Thermal correlation of the spin-½ XY model on the chain of linked squares at T = 6

The infinite chain of linked squares has sites A, B, C and D in each cell (x). With a bare letter meaning cell 0, the bonds of type 1 are the translates of A–B, A–C, B–D and C–D; those of type 2 are the translates of A–D(−1). Each site has Pauli matrices X, Y, Z, and H is the sum of XᵢXⱼ + YᵢYⱼ over bonds of type 1 and −(1/2) XᵢXⱼ − (1/2) YᵢYⱼ over bonds of type 2. Bound ⟨X₁X₂⟩, where spin 1 is on A and spin 2 is on B, in any equilibrium state at temperature T = 6 that has all of H's symmetries.

Bounds are rounded outwards (lower ones down, upper ones up), unless marked "about". Gaps come from the printed numbers.

In equilibrium no local operator a can lower the free energy, which gives the energy–entropy balance ⟨a†[H,a]⟩/T ≥ ⟨a†a⟩ ln(⟨a†a⟩/⟨aa†⟩). The right side is convex, and so at least its tangent (1 + t)⟨a†a⟩ − c⟨aa†⟩ whenever c ≥ eᵗ.

Number the nearby sites 3 = C, 4 = D(−1), 5 = D. Then [H, X₁] = −2iZ₁Y₂ − 2iZ₁Y₃ + iZ₁Y₄ and [H, Z₁] = −2iY₁X₂ + 2iX₁Y₂ − 2iY₁X₃ + 2iX₁Y₃ + iY₁X₄ − iX₁Y₄, and so on. Symmetry, with complex conjugation, reduces the averages needed below to m₁ = ⟨X₁X₂⟩, m₂ = ⟨Z₁Z₂⟩, m₃ = ⟨X₁X₅⟩, m₄ = ⟨X₁X₄⟩, m₅ = ⟨X₂X₃⟩ and m₆ = ⟨X₂X₄⟩. Each inequality is scaled to whole numbers.

For a lower bound:
a = X₁X₂ + Y₁Y₂ − Z₁Z₂ has ⟨a†a⟩ = 3 + 4m₁ − 2m₂, ⟨aa†⟩ = 3 + 4m₁ − 2m₂ and ⟨a†[H,a]⟩ = −16m₁ − 8m₃ + 4m₄ − 8m₅ + 4m₆, and with t = 0, c = 1 gives −4m₁ − 2m₃ + m₄ − 2m₅ + m₆ ≥ 0.
a = X₂ + X₁ + iY₁Z₂ + iZ₁Y₂ has ⟨a†a⟩ = 4 + 8m₁ − 4m₂, ⟨aa†⟩ = 4 + 4m₂ and ⟨a†[H,a]⟩ = −8 − 32m₁ + 8m₂ − 8m₃ + 4m₄ − 8m₅ + 4m₆, and with t = −1/4, c = 11/14 gives −25 − 238m₁ + 157m₂ − 28m₃ + 14m₄ − 28m₅ + 14m₆ ≥ 0.
a = Z₂ − iX₁Y₂ + iY₁X₂ − Z₁ has ⟨a†a⟩ = 4 − 8m₁ − 4m₂, ⟨aa†⟩ = 4 + 8m₁ − 4m₂ and ⟨a†[H,a]⟩ = 16 − 48m₁ − 16m₂ + 8m₃ + 4m₄ + 8m₅ − 4m₆, and with t = 1, c = 11/4 gives 17 + 90m₁ − 17m₂ + 4m₃ + 2m₄ + 4m₅ − 2m₆ ≥ 0.
Added with weights 4, 1, 9, these make 128 + 556m₁ + 4m₂ + 36m₄ ≥ 0. As no m exceeds 1 in size, m₁ ≥ −42/139, about −0.302.

For an upper bound:
a = Z₂ has ⟨a†a⟩ = 1, ⟨aa†⟩ = 1 and ⟨a†[H,a]⟩ = −8m₁, and with t = 0, c = 1 gives −m₁ ≥ 0.
So m₁ ≤ 0.

Imposing this for every a on k connected sites, at 12 equally spaced t up to ±0.6875, with stationarity and positive density matrices on k + 1 sites, is a semidefinite program. Gaps are relative to the size of a 14-site cluster's uncertified −0.17.
k | shapes of k sites | unknown averages | m₁ ≥ | m₁ ≤ | gap | time
1 | 2 | 4 | −1.000 | 0.002 | 589% | 0.2 s
2 | 2 | 10 | −0.242 | −0.107 | 79% | 0.3 s
3 | 3 | 60 | −0.198 | −0.139 | 35% | 2 s

At k = 3, the range is [−0.708, 0.708] without the balance inequalities, [−0.404, −0.139] with only the negative t, [−0.199, −0.113] with only the positive t, and [−0.200, −0.138] with four t up to ±0.5625. Leaving out stationarity changes neither end by as much as 0.001. At other temperatures, with the t spaced to suit, it is [−0.044, −0.040] at T = 24, [−0.090, −0.077] at T = 12, [−0.434, −0.228] at T = 3 and [−0.667, −0.329] at T = 3/2.